Boundary terms in a cluster bound for the Hubbard model on a chain with triangles and four sites per cell at n = 1

Spin-½ electrons move on an infinite one-dimensional lattice with sites A, B, C and D in each cell. Each cell's bonds, with the far end's cell offset in brackets, are of five types:
  α: A–B, B–D(1)
  β: A–D
  γ: B–C
  δ: B–D, B–A(1)
  ζ: A–D(1)
Coordination numbers are 4 for A and D, 5 for B, and 1 for C.

  H = −Σ_bonds t T_ij + Σ_sites U d_i,

with T_ij = Σ_σ (c†_iσ c_jσ + h.c.), n_i = n_i↑ + n_i↓ and d_i = n_i↑ n_i↓. Here t = 1 and U = 1. There is n = 1 electron per site, and e is the ground-state energy per site.

Take the cluster A0 B0 C0 D0 D1, with sites numbered 1 to 5 in that order. Sites are named by position, so B1 is site B of cell 1. Which equalities between the means of equivalent operators raise its lower bound on e most, once the weights of H's own terms are optimized?

Bounds are rounded outwards (lower ones down, upper ones up). Gaps and percentages come from the printed numbers.

Averaging a ground state over the lattice's symmetries keeps its energy and gives equivalent terms equal means. The equivalent sites are A ~ D. So if a cluster operator h has the same total coefficient, for each type of term, as one cell of H − μ Σ n_i, then 4e − 4μ = ⟨h⟩, which is at least the lowest level λ of h over all sectors of particle number and Sᶻ. Each bound has its own best μ, and a cluster's means refer to a mixture of the lowest states of h with the right density. The cluster has the bonds α 12 25, β 14, γ 23, δ 24, ζ 15. Equal weights give
  h = −(T_12 + T_14 + T_15 + T_23 + T_25) − 2 T_24 + (2/3)(d_1 + d_4 + d_5) + (d_2 + d_3) − μ[(2/3)(n_1 + n_4 + n_5) + (n_2 + n_3)],
and e ≥ −1.5655 at μ ≈ 0.45. The largest sector has 100 states. Some of the means that should agree are (uncertified)
  d_1 0.137, d_4 0.209, d_5 0.295;
  T_12 0.691, T_25 0.236;
  n_1 0.807, n_4 0.987, n_5 1.163.
The optimized weights, at μ = 0.52, round to
  h = −0.74 T_12 − 1.26 T_25 − T_14 − T_23 − 2 T_24 − T_15 + 1.27 d_1 + 0.66 d_4 + 0.07 d_5 + d_2 + d_3 − 0.81 n_1 − 0.28 n_4 + 0.05 n_5 − 0.52 n_2 − 0.52 n_3.
With 0, 1, 2, … electrons the lowest levels are about 0.00, −3.66, −7.10, −7.86, −8.242, −8.246, −8.09, −7.23, −5.97, −3.19, −0.16. The proved minimum gives e ≥ [−8.2459 + 0.52 × 4]/4 ≥ −1.5415. A separate certificate, not shown, has less rounded coefficients, and its own minimum over all particle numbers gives −1.5414.

Upper bounds come from trial states. Uncorrelated sites, filled at random so as to minimize just the on-site terms, have energy 0. A Hartree–Fock state with no appreciable local spins and about equal densities on equivalent sites gives e ≤ −1.2329. Matrix-product states of bond dimension 16, 40 and 100 give e ≤ −1.2032, −1.2350 and −1.2442. A gap is the distance from a lower bound to −1.2442, relative to the energy 1.2442 gained over the uncorrelated sites.

If operators F and G are equivalent in the lattice, a multiple of F − G may be added to h, and the best one forces ⟨F⟩ = ⟨G⟩. We write S_i for the spin at i, X_ij = Σ_σ (c†_iσ c_jσ + h.c.) n_i,−σ, Y_ij = Σ_σ (c†_iσ c_jσ + h.c.)(n_i,−σ − n_j,−σ)², S_ij = ½ c†_i σ c_j + h.c. (σ being the Pauli matrices) and R_kij = c†_k↑ c†_k↓ (c_i↓ c_j↑ + c_j↓ c_i↑) + h.c. For the five types of operator whose means disagree most, among simple ones on up to three orbitals, imposing just the most violated relation gives
  n_1 T_35 − n_5 T_13, with mean 0.931: e ≥ −1.5037;
  T_35 − T_13, with mean 0.754: e ≥ −1.5019;
  n_2 T_35 − n_2 T_13, with mean 0.693: e ≥ −1.5064;
  Y_35 − Y_13, with mean 0.578: e ≥ −1.5031;
  X_35 − X_31, with mean 0.456: e ≥ −1.5110.
Each step below makes such trials and keeps the best, reoptimizing all coefficients. An arrow is a translation, and ~ another symmetry.
step | F | G | their sites | ⟨F⟩, ⟨G⟩ before | both after | lower bound | its rise as a share of the starting gap
1 | T_35 | T_13 | C0 D1 ~ A0 C0 | −0.252, −1.006 | −0.496 | −1.5019 | 13%
2 | S_5·S_12 | S_1·S_25 | D1 A0 B0 ~ A0 B0 D1 | −0.069, −0.140 | −0.117 | −1.4986 | 1.1%
3 | X_35 | X_31 | C0 D1 ~ C0 A0 | −0.359, −0.432 | −0.401 | −1.4977 | 0.3%
4 | n_2 n_5 | n_1 n_2 | B0 D1 ~ A0 B0 | 0.866, 0.848 | 0.857 | −1.4975 | 0.1%
5 | X_21 | X_25 | B0 A0 ~ B0 D1 | 0.203, 0.189 | 0.195 | −1.4973 | 0.1%
6 | R_325 | R_312 | C0 B0 D1 ~ C0 A0 B0 | −0.098, −0.117 | −0.108 | −1.4972 | 0.03%
7 | S_1·S_2 | S_2·S_5 | A0 B0 ~ B0 D1 | −0.009, −0.019 | −0.014 | −1.4970 | 0.1%

At step 2 the largest mismatch, 0.085 between X_35 and X_31, would have gained 0.0011, against 0.0033 for the one kept.

Optimizing the weights of H's terms imposes 5 relations and gives −1.5414. Whole families, with P_ij = c†_i↑ c†_i↓ c_j↓ c_j↑ + h.c., add to that:
family | more relations | lower bound | share of that gap closed
+ X_ij | 6 | −1.4999 | 14%
+ S_k·S_ij | 5 | −1.5007 | 14%
+ T_ij | 1 | −1.5019 | 13%
+ n_k T_ij | 5 | −1.5021 | 13%
+ Y_ij | 2 | −1.5031 | 13%
+ d_k T_ij | 5 | −1.5068 | 12%
+ R_kij | 5 | −1.5080 | 11%
+ n_k S_i·S_j | 5 | −1.5124 | 10%
+ S_i·S_j | 2 | −1.5145 | 9.1%
+ d_k S_i·S_j | 5 | −1.5163 | 8.4%
+ P_ij | 2 | −1.5262 | 5.1%
+ n_i d_j | 6 | −1.5386 | 0.9%
+ n_k n_i n_j | 1 | −1.5394 | 0.7%
+ n_i n_j | 2 | −1.5394 | 0.7%
+ d_i d_j | 2 | −1.5408 | 0.2%
+ the families on up to two orbitals together | 23 | −1.4973 | 15%
+ the families on up to three orbitals together | 54 | −1.4968 | 15%
The first eight families' largest mismatches at the optimized weights are X_35 −0.182 against X_31 −0.638; S_1·S_35 0.332 against S_5·S_13 0.082; T_35 −0.252 against T_13 −1.006; n_1 T_35 0.074 against n_5 T_13 −0.857; Y_35 −0.090 against Y_13 −0.668; d_1 T_35 0.088 against d_5 T_13 −0.118; R_513 −0.095 against R_135 −0.304; n_2 S_3·S_5 0.041 against n_2 S_1·S_3 −0.205.
The last row took 1 s from a warm start, and the seven chosen relations reach 99.6% of its gain over their starting point.

The gap 0.2526 of the best bound splits among the terms of H by the difference of their uncertified means:
term | coefficient per site | mean in the bound | in the best trial state | part of the gap
d_i on A and D | 0.5 | 0.16593 | 0.16346 | −0.0012
d_i on B | 0.25 | 0.21505 | 0.19414 | −0.0052
d_i on C | 0.25 | 0.27390 | 0.39398 | 0.0300
T_ij on α bonds | −0.5 | 0.38743 | 0.59470 | −0.1036
T_ij on β bonds | −0.25 | 0.03769 | 0.95706 | −0.2298
T_ij on γ bonds | −0.25 | 1.00629 | 1.49879 | −0.1231
T_ij on δ bonds | −0.5 | 1.60980 | 0.62099 | 0.4944
T_ij on ζ bonds | −0.25 | 1.76920 | 1.00493 | 0.1911

Result: −1.4968 ≤ e ≤ −1.2442, a gap of 20%. The lower bound comes from adding the families on up to three orbitals together, by a separate certificate that is not shown.